Low levels of a sum of two powers, bounded by tangent power laws

In the continuum in three dimensions, H = −∇² + V(r) (ħ = 1, mass ½), with V(r) = r³ + 15√r. A level (n,ℓ) has n radial nodes and angular momentum ℓ. Bound (0,0), (0,1), (1,0), (2,0), (1,2), (0,4), (2,1), (1,3) and (3,0), with errors relative to each level's kinetic energy.

Bounds are rounded outwards (lower ones down, upper ones up). Errors and gaps come from the printed numbers.

Here V′ = 7.5/√r + 3r² is positive, and V″ = 6r − 3.75/r^(3/2). If V is a convex function of h(r), each tangent c + a h lies below V and bounds every level from below, by min–max. Concavity gives upper bounds. Any contact radius t is valid. The tables round the best t, and give the tangent's a and c, the level in the potential a h, and the bound that results. Errors are measured from the middle of the node count's intervals, in the last table.

For h = −1/r, rV″ + 2V′ = 11.25/√r + 12r² is positive, so V is convex in h. Then a = 7.5t^(3/2) + 3t⁴ and c = 22.5√t + 4t³. The Coulomb levels give E ≥ c − 0.25a²/N², with N = n + ℓ + 1. This is best where t³V′ = 7.5t^(5/2) + 3t⁵ equals 2N².
level | N | t | a | c | level of a h | lower | error
(0,0) | 1 | 0.57 | 3.544 | 17.728 | −3.140 | 14.58 | 53%
(0,1) | 2 | 0.92 | 8.767 | 24.696 | −4.804 | 19.89 | 33%
(1,0) | 2 | 0.92 | 8.767 | 24.696 | −4.804 | 19.89 | 75%
(2,0) | 3 | 1.18 | 15.43 | 31.01 | −6.61 | 24.4 | 83%
(1,2) | 4 | 1.38 | 23.04 | 36.94 | −8.29 | 28.6 | 51%
(0,4) | 5 | 1.56 | 32.38 | 43.29 | −10.48 | 32.8 | 18%
(2,1) | 4 | 1.38 | 23.04 | 36.94 | −8.29 | 28.6 | 71%
(1,3) | 5 | 1.56 | 32.38 | 43.29 | −10.48 | 32.8 | 44%
(3,0) | 4 | 1.38 | 23.04 | 36.94 | −8.29 | 28.6 | 87%

For h = √r, rV″ + V′/2 = 7.5r² is positive, so V is convex in h. Then a = 15 + 6t^(5/2) and c = −5t³. By scaling, E ≥ c + ε a^(4/5), where ε is a node-count bound for −∇² + √r.
level | ε | t | a | c | level of a h | lower | error
(0,0) | 1.8333 | 0.69 | 17.373 | −1.643 | 17.994 | 16.35 | 7.8%
(0,1) | 2.3004 | 1 | 21.000 | −5.000 | 26.277 | 21.27 | 8.7%
(1,0) | 2.5506 | 1.17 | 23.8842 | −8.008 | 32.295 | 24.28 | 17%
(2,0) | 3.0511 | 1.5 | 31.534 | −16.88 | 48.25 | 31.3 | 24%
(1,2) | 3.1203 | 1.54 | 32.658 | −18.26 | 50.74 | 32.4 | 18%
(0,4) | 3.2123 | 1.6 | 34.429 | −20.480 | 54.495 | 34.01 | 7.1%
(2,1) | 3.2858 | 1.65 | 35.983 | −22.46 | 57.75 | 35.2 | 24%
(1,3) | 3.3575 | 1.69 | 37.28 | −24.13 | 60.70 | 36.5 | 17%
(3,0) | 3.4521 | 1.75 | 39.308 | −26.80 | 65.11 | 38.3 | 27%

For h = r³, rV″ − 2V′ = −18.75/√r is negative, so V is concave in h. Then a = 2.5/t^(5/2) + 1 and c = 12.5√t. By scaling, E ≤ c + ε a^(2/5), where ε is a node-count bound for −∇² + r³.
level | ε | t | a | c | level of a h | upper | error
(0,0) | 3.4506 | 0.79 | 5.507 | 11.110 | 6.827 | 17.94 | 33%
(0,1) | 6.1919 | 1.08 | 3.062 | 12.990 | 9.688 | 22.68 | 16%
(1,0) | 9.5221 | 1.33 | 2.2255 | 14.416 | 13.113 | 27.53 | 26%
(2,0) | 16.37 | 1.69 | 1.673 | 16.25 | 20.11 | 36.4 | 20%
(1,2) | 16.098 | 1.68 | 1.6834 | 16.20 | 19.83 | 36.1 | 13%
(0,4) | 15.536 | 1.65 | 1.7149 | 16.057 | 19.277 | 35.34 | 4.5%
(2,1) | 19.918 | 1.83 | 1.552 | 16.91 | 23.75 | 40.7 | 16%
(1,3) | 19.536 | 1.81 | 1.567 | 16.82 | 23.38 | 40.2 | 9.6%
(3,0) | 23.746 | 1.96 | 1.465 | 17.50 | 27.66 | 45.2 | 16%

A validated node count gives the true levels. They are shown with the gap between the best bounds above, the uncertified kinetic energy and mean radius, and the local power 1 + rV″/V′ there:
level | E between | envelope gap | ⟨T⟩ | ⟨r⟩ | power
(0,0) | 16.652 and 16.653 | 41% | 3.89 | 0.698 | 0.85
(0,1) | 21.764 and 21.765 | 25% | 5.69 | 0.995 | 1.21
(1,0) | 25.570 and 25.571 | 43% | 7.56 | 1.16 | 1.42
(2,0) | 34.05 and 34.06 | 44% | 11.7 | 1.45 | 1.76
(1,2) | 34.52 and 34.53 | 32% | 11.7 | 1.50 | 1.81
(0,4) | 34.824 and 34.825 | 12% | 11.5 | 1.58 | 1.89
(2,1) | 38.51 and 38.52 | 39% | 14.0 | 1.59 | 1.90
(1,3) | 38.86 and 38.87 | 27% | 13.9 | 1.65 | 1.96
(3,0) | 42.61 and 42.62 | 43% | 16.2 | 1.68 | 1.99

Of the eight steps between these levels in order of energy, the envelopes prove (0,0) < (0,1), (0,1) < (1,0) and (1,0) < (2,0). Convexity in −1/r itself (Baumgartner–Grosse–Martin) puts (1,0) above (0,1), (2,1) above (1,2), (1,3) above (0,4) and (3,0) above (2,1), in fact by 3.8, 4.0, 4.0 and 4.1.